Weighted clusters for the spin-1/2 Heisenberg model on the J₁–J₂ face-centred cubic lattice, J = (1, 0.8)

Spins 1/2 sit on the infinite J₁–J₂ face-centred cubic lattice. Its 3D cell has one site (A), and A(1,0,0) is A shifted by (1,0,0) cells. Each cell's nine bonds form two symmetry classes:
class 1, J₁ = 1: A–A(1,0,0), A–A(0,1,0), A–A(0,0,1), A–A(1,−1,0), A–A(1,0,1), A–A(0,1,1) (first neighbours, making a connected net)
class 2, J₂ = 0.8: A–A(1,1,1), A–A(1,−1,1), A–A(1,−1,−1) (second neighbours, making separate nets)
H = Σ J Sᵢ·Sⱼ counts each bond once, with ħ = 1. Bound the ground-state energy per site, e.

Bounds are rounded outwards (lower ones down, upper ones up), and a tiny safety margin can shift even round values. Gaps and percentages come from the printed numbers.

Let c₁, c₂ be the means of ⟨S·S⟩ over each class. Then e = 6c₁ + 2.4 c₂. Adding angular momenta shows 6c₂ ≥ −2 on a six-arm star (A, A(1,1,1), A(1,−1,1), A(1,−1,−1), A(−1,1,1), A(−1,1,−1), A(−1,−1,−1)) and 8c₁ + 2c₂ ≥ −3/2 on a 5-site simplex (A, A(1,0,0), A(0,0,−1), A(1,−1,0), A(0,−1,−1)). Multiplying by 0.15 and 0.75 and summing gives e ≥ −1.4250.

Any state bounds e from above. These repeat a unit along the given cell vectors, perhaps with commuting or disjoint gates on top, so that interval arithmetic can evaluate them on the infinite lattice.
optimized unit | repeated by | e ≤
two unentangled spins | (1,0,0) (0,1,2) (0,1,0) | −0.6 + 10⁻⁶
two spins with 18 commuting gates exp(−iθSᶻSᶻ), one a bond, in local axes | (1,0,0) (0,1,2) (0,1,0) | −0.7626
one 16-site cluster | (3,−1,0) (1,−2,1) (0,2,2) | −0.6972
one 16-site cluster joined by four 4-site gates | (3,−1,0) (1,−2,1) (0,2,2) | −0.7254

For Anderson's cluster bound, spread one cell's total couplings, 6 for c₁ and 2.4 for c₂, over the matching terms in a cluster, to make an operator W. Averaged over its symmetry copies, ⟨W⟩ = e in the ground state, so e ≥ λ for its lowest eigenvalue λ. The weights can be tuned, and other terms added with weights that cancel over equivalent places, since neither changes that average. These are six of 50 clusters tried with tuned weights, each the best trade-off of bound and simplicity in its size range, except V, picked as a weaker contrast:
I, a 5-site simplex: A, A(1,0,0), A(0,0,−1), A(1,−1,0), A(0,−1,−1)
II, a tetrahedron with four of its 36 neighbours: A, A(1,0,0), A(0,0,−1), A(0,−1,−1), A(1,−1,0), A(1,−1,−1), A(−1,1,0), A(−1,1,−1)
III, a 6-site simplex with five of its 38 neighbours: A, A(1,0,0), A(0,0,−1), A(1,−1,0), A(0,−1,−1), A(1,−1,−1), A(−1,−2,−2), A(−1,−1,−1), A(0,−2,−1), A(−1,−1,−2), A(0,−2,−2)
IV, a class-1 tetrahedron with nine of its 36 neighbours: A, A(1,0,0), A(0,1,0), A(0,0,−1), A(0,1,1), A(0,1,−1), A(0,−1,−1), A(1,1,0), A(1,−1,0), A(1,0,1), A(1,0,−1), A(1,1,1), A(1,−1,−1)
V, A with twelve of its 18 neighbours: A, A(1,0,0), A(−1,0,0), A(0,1,0), A(0,−1,0), A(0,0,1), A(0,0,−1), A(1,−1,0), A(−1,1,0), A(1,0,1), A(−1,0,−1), A(0,1,1), A(0,−1,−1)
VI, a class-1 tetrahedron with twelve of its 36 neighbours: A, A(1,0,0), A(0,1,0), A(0,0,−1), A(1,1,0), A(1,−1,0), A(−1,1,0), A(1,0,1), A(1,0,−1), A(−1,0,−1), A(0,1,1), A(0,1,−1), A(0,−1,−1), A(1,1,1), A(1,−1,−1), A(−1,1,−1)

The table has certified lower bounds on e, with the number of free weights in brackets. The gap is from a row's best bound to the best trial state's energy, relative to that energy's magnitude, 0.7626.
cluster | sites | bonds by class | equal weights | tuned weights | added pair terms | added four-site terms | gap | seconds
I | 5 | 8+2 | −1.8001 | −1.8001 (1) | none free | none free | 136% | <0.1
II | 8 | 15+5 | −1.4082 | −1.2970 (8) | none free | −1.2334 (31) | 62% | 0.4
III | 11 | 24+10 | −1.3262 | −1.2234 (4) | none free | −1.2158 (12) | 59% | 0.7
IV | 13 | 36+9 | −1.3362 | −1.1030 (8) | −1.0993 (12) | not run | 44% | 3
V | 13 | 36+12 | −1.2531 | −1.2415 (1) | none free | −1.2392 (4) | 62% | 1
VI | 16 | 48+12 | −1.2471 | −1.0854 (3) | −1.0848 (4) | not run | 42% | 22
On VI, tuned weights close 33% of the gap from −1.2471 and added pair terms 0.12%. The 11 sites of III beat the 13 of V by 0.0234.

Number the sites of VI from 1 to 16. Each row's terms share its weight evenly.
for | terms | equal weight | mean in a ground state of that W | tuned weight
c₁ | 1–2, 1–3, 1–4, 2–3, 2–4, 3–4 | 0.75 | −0.047 | 1.78
c₁ | 1–6, 1–7, 1–8, 1–10, 1–11, 1–13, 2–5, 2–6, 2–8, 2–9, 2–14, 2–15, 3–5, 3–7, 3–11, 3–12, 3–14, 3–16, 4–9, 4–10, 4–12, 4–13, 4–15, 4–16 | 3 | 0.039 | 3.11
c₁ | 5–9, 5–12, 6–13, 6–15, 7–10, 7–16, 8–11, 8–14, 9–12, 10–16, 11–14, 13–15 | 1.5 | −0.165 | 1.02
c₁ | 5–14, 6–8, 7–11, 9–15, 10–13, 12–16 | 0.75 | −0.309 | 0.09
c₂ | 1–14, 1–15, 1–16, 2–11, 2–12, 2–13, 3–8, 3–9, 3–10, 4–5, 4–6, 4–7 | 2.4 | −0.354 | 2.4
Equal weights let c₁ be −0.309 on 5–14 but 0.039 on the equivalent 1–6. Tuning gives these two terms the weights 0.015 and 0.13, and both means become −0.032 in a mixture of the tuned W's lowest states. For total Sᶻ = 0, 1, 2, 3, 4, W's lowest levels are −1.0857, −1.0849, −1.0849, −1.0849, −1.0849, and no other sector goes below the least of them. With these rounded weights, interval Cholesky factorization proves W ≥ −1.0858, so e ≥ −1.0858. The table's −1.0854 comes from a separate certificate, with the weights tuned to seven decimals.

That optimum still tells apart operators that the lattice makes equivalent. Added terms equalize the set below.
added terms | mean beforehand | weight
S·S on 1–5, 1–9, 1–12, 2–7, 2–10, 2–16, 3–6, 3–13, 3–15, 4–8, 4–11, 4–14 | 0.015 | −0.0841
S·S on 5–8, 5–11, 5–15, 5–16, 6–9, 6–10, 6–11, 6–14, 7–8, 7–12, 7–13, 7–14, 8–13, 8–15, 9–13, 9–14, 9–16, 10–11, 10–12, 10–15, 11–16, 12–14, 12–15, 13–16 | 0.030 | 0.0841
The five earlier weights are now 1.7213, 3.1854, 1.0054, 0.0879, 2.4. With this rounding, W ≥ −1.0848, so e ≥ −1.0848, a gain of 0.001.

So −1.0848 ≤ e ≤ −0.7626, which is 0.1626 to 0.4848 below the unentangled state's −0.6.
uncertified mean | optimum of cluster VI | best trial state | difference × coefficient in e
c₁ | −0.0312 | −0.0192 | 0.0720
c₂ | −0.3739 | −0.2697 | 0.2501
The last column adds up to 0.3221, which differs from cluster VI's gap of 0.3222 owing to rounding.

Retuning cluster IV, without added terms, at other values of J₂ gives these bounds, beside its uncertified means:
J₂ | e ≥ | c₁ | c₂
0.2 | −0.8741 | −0.16 | 0.11
0.4 | −0.8314 | −0.14 | 0.01
0.6 | −0.9074 | −0.07 | −0.27
1 | −1.3289 | −0.03 | −0.39
1.2 | −1.5642 | −0.02 | −0.40
1.6 | −2.0471 | −0.02 | −0.41
Used as a trial state at another J₂, the original ground state has energy e + (3c₂)(J₂ − 0.8), which can't be below that row's bound. Since e ≤ −0.7626, J₂ = 1.6 gives c₂ ≥ (−2.0471 + 0.7626)/2.4 ≥ −0.536 and J₂ = 0.4 gives c₂ ≤ (−0.8314 + 0.7626)/(−1.2) ≤ 0.058.